Ground-state phase diagram of the hard-core lattice gas on the trellis lattice

The infinite trellis lattice has sites (0,0), (0,1), repeated with periods (2,0) and (1,2), with metric R² = x² + 3y². Each site has an occupation n = 0 or 1, and H = Σ V nᵢnⱼ − Σ μ nᵢ, counting each pair once, with couplings labelled by symmetry class. No two particles may form a pair of class 1, 2 or 2′.

class | R² | example | pairs per site
1 | 3 | (0,0) to (0,1) | 1/2
2 | 4 | (1,−1) to (0,0) | 1
2′ | 4 | (0,0) to (2,0) | 1
3 | 7 | (0,0) to (2,1) | 1
4 | 12 | (3,−1) to (0,0) | 1
5 | 13 | (0,0) to (1,2) | 2

Bound the ground-state energy per site, E₀, for all real V₃, V₄, V₅ and μ.

With spatial averages θ = ⟨n⟩ and P = ⟨nᵢnⱼ⟩, the energy per site is E = −μθ + V₃P₃ + V₄P₄ + 2V₅P₅. An inequality that holds in every state of a small cluster can be averaged over all the cluster's symmetry images. That makes it a linear constraint on these moments in any configuration, periodic or not. Below, a, b, c, … are the values on a cluster's sites, in order, and brackets give the classes of their pairs.

On the triangle a (0,0), b (2,1), c (1,2) [bc excluded; ab in class 3; ac in 5], the integer N = b+c−a has ⟨N⟩ = θ and ⟨N²⟩ = 3θ − 2P₃ − 2P₅, so N(N−1) ≥ 0 gives L₁ = θ − P₃ − P₅ ≥ 0.
On the triangle a (1,−2), b (0,0), c (2,0) [bc excluded; ab, ac in 5], (b+c−a)(b+c−a−1) ≥ 0 gives L₂ = θ − 2P₅ ≥ 0.
On (0,0), (−2,1), (1,2) [ab in 3; bc in 4; ac in 5], (a−b+c)(a−b+c−1) ≥ 0 gives L₃ = θ − P₃ − P₄ + P₅ ≥ 0.
On the sites of L₃, (a+b−c)(a+b−c−1) ≥ 0 gives L₄ = θ + P₃ − P₄ − P₅ ≥ 0.
On a (0,0), b (2,1), c (−1,2), d (1,2) [bd, cd excluded; ab in 3; bc in 4; ac, ad in 5], N = b+c+d−a has ⟨N⟩ = 2θ and ⟨N²⟩ = 4θ − 2P₃ + 2P₄ − 4P₅, so N(N−1) ≥ 0 gives L₅ = θ − P₃ + P₄ − 2P₅ ≥ 0.
On the rhombus a (−1,−1), b (1,−1), c (0,0), d (2,0) [ab, ac, bc, bd, cd excluded; ad in 4], N = a+b+c+d has ⟨N⟩ = 4θ and ⟨N²⟩ = 4θ + 2P₄, so (N−1)(N−2) ≥ 0 gives L₆ = 1 − 4θ + P₄ ≥ 0.
On a (0,0), b (0,1), c (−1,2), d (1,2) [ab, bc, bd, cd excluded; ac, ad in 5], N = a+b+c+d has ⟨N⟩ = 4θ and ⟨N²⟩ = 4θ + 4P₅, so (N−1)(N−2) ≥ 0 gives L₇ = 1 − 4θ + 2P₅ ≥ 0.
On a (0,0), b (0,1), c (2,1), d (−1,2), e (1,2) [ab, bc, bd, be, ce, de excluded; ac in 3; cd in 4; ad, ae in 5], N = a+b+c+d+e has ⟨N⟩ = 5θ and ⟨N²⟩ = 5θ + 2P₃ + 2P₄ + 4P₅, so (N−1)(N−2) ≥ 0 gives L₈ = 1 − 5θ + P₃ + P₄ + 2P₅ ≥ 0.
On a (0,0), b (2,0), c (0,1), d (2,1), e (1,2) [ab, ac, bd, cd, ce, de excluded; ad, bc in 3; ae, be in 5], N = a+b+c+d+e has ⟨N⟩ = 5θ and ⟨N²⟩ = 5θ + 4P₃ + 4P₅, so (N−1)(N−2) ≥ 0 gives L₉ = 1 − 5θ + 2P₃ + 2P₅ ≥ 0.
On a (−1,−1), b (1,−1), c (−2,0), d (0,0), e (2,0), f (0,1), g (2,1), k (1,2), add these lines, whose means follow the arrows:
  f + g − (a + b + c + d) → −2θ
  −(dg + ef) → −2P₃
  ae + bc → 2P₄
  −(af + bf + bg + ek) → −4P₅
  ck − ag → 0, in a further class 8, with R² = 21
Over 32 allowed states the least sum is −1, so L₁₀ = 1 − 2θ − 2P₃ + 2P₄ − 4P₅ ≥ 0.
On a (1,−1), b (−2,0), c (0,0), d (2,0), e (−2,1), f (0,1), g (2,1), k (1,2), add:
  −(c + d + f + g) → −4θ
  cg + df → 2P₃
  −(ab + ek) → −2P₄
  af + ag + ck + dk → 4P₅
Over 36 allowed states the least sum is −1, so L₁₁ = 1 − 4θ + 2P₃ − 2P₄ + 4P₅ ≥ 0.
On a (−2,0), b (0,0), c (2,0), d (−2,1), e (0,1), f (2,1), g (−1,2), k (1,2), add:
  −(a + b + c + e) → −4θ
  ae + bd + bf + ce → 4P₃
  −(dk + fg) → −2P₄
  ag + ck → 2P₅
  ac − df → 0, in a further class 6, with R² = 16
Over 33 allowed states the least sum is −1, so L₁₂ = 1 − 4θ + 4P₃ − 2P₄ + 2P₅ ≥ 0.
On the sites of L₁₀, add:
  −(a + b + d + e + f + g) → −6θ
  dg + ef → 2P₃
  ae + bc → 2P₄
  af + bf + bg + ek → 4P₅
  ag − ck → 0, in class 8
Over 32 allowed states the least sum is −1, so L₁₃ = 1 − 6θ + 2P₃ + 2P₄ + 4P₅ ≥ 0.
On a (−3,−1), b (−1,−1), c (1,−1), d (3,−1), e (−4,0), f (−2,0), g (0,0), k (2,0), l (4,0), m (−4,1), o (−2,1), p (0,1), r (2,1), s (4,1), t (−5,2), u (−3,2), v (−1,2), w (1,2), β (3,2), γ (5,2), ζ (−1,3), η (1,3), add:
  −(m + s + t + u + β + γ) − 2(a + d + e + l) − 3(b + c + f + k) − 4(o + r + v + w) − 6g − 8p → −56θ
  2(fp + go + gr + kp) + eo + lr + vη + wζ − (uζ + βη) → 10P₃
  ag + be + cl + dg + ot + ow + rv + rγ → 8P₄
  2(bp + cp + gv + gw) + ao + bo + cr + dr + et + eu + lβ + lγ + pζ + pη → 18P₅
  fr + ko − (tζ + γη) → 0, in a further class 7, with R² = 19
  ap + dp − (mζ + sη) → 0, in class 8
Over 7,253 allowed states the least sum is −12, so L₁₄ = 6 − 28θ + 5P₃ + 4P₄ + 9P₅ ≥ 0.

These, with the obvious P₃ ≥ 0, P₄ ≥ 0 and P₅ ≥ 0, enclose a polytope with 14 vertices. As E is linear, its least value at a vertex bounds E₀ from below.

vertex | k with Lₖ = 0 | θ | P₃ | P₄ | P₅ | E
I | 1, 2, 3, 4, 5 | 0 | 0 | 0 | 0 | 0
II | 2, 5, 6, 8, 9, 10, 13 | 1/4 | 0 | 0 | 1/8 | (V₅ − μ)/4
III | 1, 2, 3, 4, 6, 7, 9, 10, 11, 12 | 1/3 | 1/6 | 1/3 | 1/6 | (V₃ + 2V₄ + 2V₅ − 2μ)/6
IV | 13 | 1/6 | 0 | 0 | 0 | −μ/6
V | 1, 3, 5, 6, 7, 8, 10, 13 | 1/4 | 1/4 | 0 | 0 | (V₃ − μ)/4
VI | 1, 2, 5, 10 | 1/4 | 1/8 | 1/8 | 1/8 | (V₃ + V₄ + 2V₅ − 2μ)/8
VII | 3, 7, 8, 9, 11, 13 | 1/4 | 1/8 | 1/8 | 0 | (V₃ + V₄ − 2μ)/8
VIII | 2, 4, 9, 12 | 1/4 | 0 | 1/8 | 1/8 | (V₄ + 2V₅ − 2μ)/8
IX | 9, 11, 12, 13 | 1/5 | 0 | 1/10 | 0 | (V₄ − 2μ)/10
X | 3, 4, 11, 12 | 1/6 | 0 | 1/6 | 0 | (V₄ − μ)/6
XI | 7, 8, 9, 14 | 3/11 | 3/22 | 3/22 | 1/22 | (3V₃ + 3V₄ + 2V₅ − 6μ)/22
XII | 6, 7, 9, 14 | 5/17 | 5/34 | 3/17 | 3/34 | (5V₃ + 6V₄ + 6V₅ − 10μ)/34
XIII | 6, 7, 8, 14 | 5/18 | 1/6 | 1/9 | 1/18 | (3V₃ + 2V₄ + 2V₅ − 5μ)/18
XIV | 6, 8, 9, 14 | 3/11 | 1/11 | 1/11 | 1/11 | (V₃ + V₄ + 2V₅ − 3μ)/11

Periodic structures realize these:
I: the empty lattice.
II: particles only where 2x − y ≡ 3 mod 8 (4-site cell).
III: particles only where 2x − y ≡ 0, 1 mod 6 (6-site cell).
IV: particles only where 2x + 3y ≡ 0 mod 6 (6-site cell).
V: particles only at (0,0), (2,1), with periods (4,0), (2,4) (8-site cell).
VI: particles only where 2x − y ≡ 0, 11 mod 16 (8-site cell).
VII: particles only where 2x − 3y ≡ 0, 9 mod 16 (8-site cell).
VIII: particles only where 2x − y ≡ 0, 7 mod 16 (8-site cell).
IX: particles only where 4x + y ≡ 0, 7 mod 10 (10-site cell).
X: particles only where x + 3y ≡ 0 mod 6 (12-site cell).
XI: particles only where 6x − y ≡ 0, 2, 5, 8, 11, 13 mod 22 (22-site cell).
XII: particles only where 8x + y ≡ 0, 2, 4, 10, 13, 19, 21, 23, 24, 33 mod 34 (34-site cell).
XIII: particles only at (3,−2), (−4,0), (0,0), (4,0), (−2,1), (2,1), (6,1), (1,3), (7,3), (−2,4), with periods (1,6), (12,0) (36-site cell).

No structure was found for XIV, so the bounds do not meet everywhere. At μ = 84, V₃ = 16, V₄ = 12, V₅ = 13, for example, XIV and XII give −18 ≤ E₀ ≤ −305/17, a gap of 0.33% of the range of the realized vertices' energies, −305/17 to 0. A realized vertex is a ground state wherever no adjacent vertex (in brackets) is lower, for example:
XI: 2μ ≥ V₃ + V₄ + 8V₅ (VII), 4V₃ + 15V₄ + 32V₅ ≥ 8μ (XII), 6V₃ + 4V₅ ≥ 5V₄ + μ (XIII), 2V₅ ≥ V₃ + V₄ (XIV).
XII: V₃ + 8V₄ + 8V₅ ≥ 2μ (III), 8μ ≥ 4V₃ + 15V₄ + 32V₅ (XI), 6V₃ + 5μ ≥ 20V₄ + 20V₅ (XIII), 2V₅ + 8μ ≥ 21V₃ + 32V₄ (XIV).
XIII: 3V₃ + μ ≥ 4V₄ + 4V₅ (V), 5V₄ + μ ≥ 6V₃ + 4V₅ (XI), 20V₄ + 20V₅ ≥ 6V₃ + 5μ (XII), 14V₅ + μ ≥ 15V₃ + 4V₄ (XIV).

The last table starts from the box in which each moment has its own range, and admits the Lₖ by cluster size. It counts the region's vertices and those that a structure realizes. The searches whose results were kept took 2 s.

inequalities | vertices | realized | relative volume
none | 16 | 1 | 4090
up to 3 sites | 8 | 1 | 277
up to 4 sites | 9 | 4 | 1.42
up to 5 sites | 10 | 6 | 1.07
up to 8 sites | 11 | 10 | 1.0001
up to 22 sites | 14 | 13 | 1.0000